Moment hierarchy for the spin-1/2 Heisenberg model on a six-coordinated tetragonal net, J = (−1, 1)

Spins 1/2 sit on an infinite six-coordinated tetragonal net. Its 3D cell has two sites (A1, A2), and A2(1,1,0) is A2 shifted by (1,1,0) cells. Each cell's six bonds form two symmetry classes:
class 1, J₁ = −1: A1–A2, A1–A2(1,1,0), A1–A2(1,0,−1), A1–A2(0,1,−1) (making separate nets)
class 2, J₂ = 1: A1–A1(1,0,0), A2–A2(0,1,0) (making chains)
H = Σ J Sᵢ·Sⱼ counts each bond once, with ħ = 1. Bound the ground-state energy per site, e.

Bounds and proved ranges are rounded outwards (lower ends down, upper ends up), and a tiny safety margin can shift even round values. Gaps and percentages come from the printed numbers.

Let c₁, c₂ be the means of ⟨S·S⟩ over each class. Then e = −2c₁ + c₂. Adding angular momenta shows −c₁ ≥ −1/4 on a bond and 2c₂ ≥ −1 on a two-arm star (A1, A1(1,0,0), A1(−1,0,0)). Multiplying by 2 and 0.5 and summing gives e ≥ −1.0000.

Any state bounds e from above. These repeat a unit along the given cell vectors, perhaps with commuting or disjoint gates on top, so that interval arithmetic can evaluate them on the infinite lattice.
optimized unit | repeated by | e ≤
four unentangled spins | (1,1,0) (1,0,−1) (1,−1,0) | −0.75 + 10⁻⁶
four spins with 12 commuting gates exp(−iθSᶻSᶻ), one a bond, in local axes | (1,1,0) (1,0,−1) (1,−1,0) | −0.7988
one 16-site and two 4-site clusters | (2,1,−1) (2,−1,1) (1,2,1) | −0.7914
one 8-site cluster joined by two 4-site gates | (1,0,1) (1,0,−1) (0,2,0) | −0.8015

The matrix ⟨P†Q⟩ over any list of operators is positive semidefinite in every state. A ground state averaged over symmetries keeps its energy, so entries can be equated under translations and 8 point operations, and many vanish or coincide by spin symmetries and time reversal. Optimizing over the remaining entries, or moments, is a semidefinite program, whose dual certificate is verified in interval arithmetic. The list is centred on A1, with 1 included, and reach is the sum of an operator's sites' distances from the centre, in bonds. For example, with A1, A2, A1(1,0,0) as sites 0 to 2, the matrix's real part, summed over components, includes
P \ Q | S₀ | S₁ | S₂ | iS₀×S₁ | iS₀×S₂
S₀ | 3/4 | c₁ | c₂ | −c₁ | −c₂
S₁ | c₁ | 3/4 | ⟨S₁·S₂⟩ | c₁ | 0
S₂ | c₂ | ⟨S₁·S₂⟩ | 3/4 | 0 | c₂
iS₀×S₁ | −c₁ | c₁ | 0 | 3/8 − (1/2)c₁ | (1/2)⟨S₁·S₂⟩
iS₀×S₂ | −c₂ | 0 | c₂ | (1/2)⟨S₁·S₂⟩ | 3/8 − (1/2)c₂

rung | operators added (how many) | moments | e ≥ | relative gap to −0.8015 | uncertified c₁, c₂ | seconds
1 | Sᵢ to reach 1 (7) | 8 | −2.2501 | 181% | 0.75, −0.75 | <0.1
2 | Sᵢ to reach 2 (33) | 42 | −2.2501 | 181% | 0.75, −0.75 | <0.1
3 | Sᵢ·Sⱼ on bonds to reach 3 (36) | 145 | −1.0200 | 27% | 0.24, −0.54 | <0.1
4 | Sᵢ×Sⱼ on bonds to reach 3 (36) | 348 | −0.8610 | 7.4% | 0.23, −0.39 | 0.1
5 | rank-2 SᵢSⱼ on bonds to reach 3 (36) | 348 | −0.8610 | 7.4% | 0.23, −0.39 | 0.1
6 | products of spins two steps apart to reach 2 (123) | 1161 | −0.8367 | 4.4% | 0.23, −0.38 | 0.9
7 | three-spin products to reach 3 (180) | 1161 | −0.8317 | 3.8% | 0.23, −0.37 | 2
8 | Sᵢ to reach 4 (205) | 4158 | −0.8190 | 2.2% | 0.23, −0.36 | 25
Rank 2 is the symmetric traceless part of the tensor product, and pairs two steps apart get all three products. Three-spin products live on connected triples, as Sᵢ(Sⱼ·Sₖ) and Sᵢ·(Sⱼ×Sₖ). The levels of a two-arm star require 2c₂ ≥ −1, but rungs 1, 2 and 3 have −1.50, −1.50 and −1.08. Rung 4 has −0.78.

Starting from rung 7's −0.8317, each group of operators is either dropped or extended by one shell, and the extensions' gains were used to choose rung 8:
operators | e ≥ if dropped | next reach (how many) | moments | e ≥ if extended
Sᵢ | −0.8329 | 3 (95) | 2296 | −0.8230
Sᵢ·Sⱼ on bonds | −0.8317 | 5 (162) | 2183 | −0.8309
Sᵢ×Sⱼ on bonds | −0.8329 | not run | – | –
rank-2 SᵢSⱼ on bonds | −0.8317 | not run | – | –
products of spins two steps apart | −0.8345 | not run | – | –
three-spin products | −0.8367 | 4 (196) | 1593 | −0.8313
Dropping three-spin products costs most, 0.005 or 17% of that rung's gap. Of the extensions that were run, that of Sᵢ gains most, 0.0087 or 29% of that rung's gap. Adding Sᵢ·Sⱼ on bonds gained 1.2301 at first, but none of that is lost by dropping them now.

Rung 8 raises the −1.0000 worked out above to −0.8190, with a separate certificate that isn't printed. So −0.8190 ≤ e ≤ −0.8015, which is 0.0515 to 0.0690 below the unentangled state's −0.75. Quantum Monte Carlo on 1200 sites at temperature 1/40 gives an uncertified −0.8071 ± 0.0002, 68% of the way from the lower bound to the upper. Minimizing and maximizing a mean under rung 7 and e ≤ −0.8015 bounds it too.
symmetry-averaged mean | rung 8, uncertified | best trial state | proved range
c₁ | 0.230 | 0.231 | ≥ 0.190
c₂ | −0.358 | −0.340 | −0.422 to −0.304
S·S on A1–A2(1,0,0) (2 steps) | −0.250 | not run | −0.311 to −0.186
S·S on A1–A1(1,1,0) (2 steps) | 0.226 | not run | ≥ 0.145
S·S on A1–A1(0,1,0) (3 steps) | −0.236 | not run | −0.343 to −0.112
S·S on A1–A1(0,0,1) (3 steps) | −0.234 | not run | −0.349 to −0.084
S·S on A1–A1(0,2,0) (4 steps) | 0.236 | not run | not run

At other values of J₂, rung 7 and a state with commuting gates, its repeating unit and angles chosen afresh for each row, give these bounds, beside the rung's uncertified means:
J₂ | e ≥ | e ≤ | relative gap | c₁ | c₂ | S·S on A1–A2(1,0,0)
0.25 | −0.5737 | −0.5661 | 1.3% | 0.25 | −0.31 | −0.28
0.5 | −0.6544 | −0.6387 | 2.5% | 0.24 | −0.33 | −0.28
0.75 | −0.7408 | −0.7166 | 3.4% | 0.24 | −0.36 | −0.27
1.25 | −0.9262 | −0.8843 | 4.7% | 0.22 | −0.38 | −0.25
1.5 | −1.0236 | −0.9726 | 5.2% | 0.22 | −0.39 | −0.24
2 | −1.2252 | −1.1552 | 6.1% | 0.20 | −0.41 | −0.23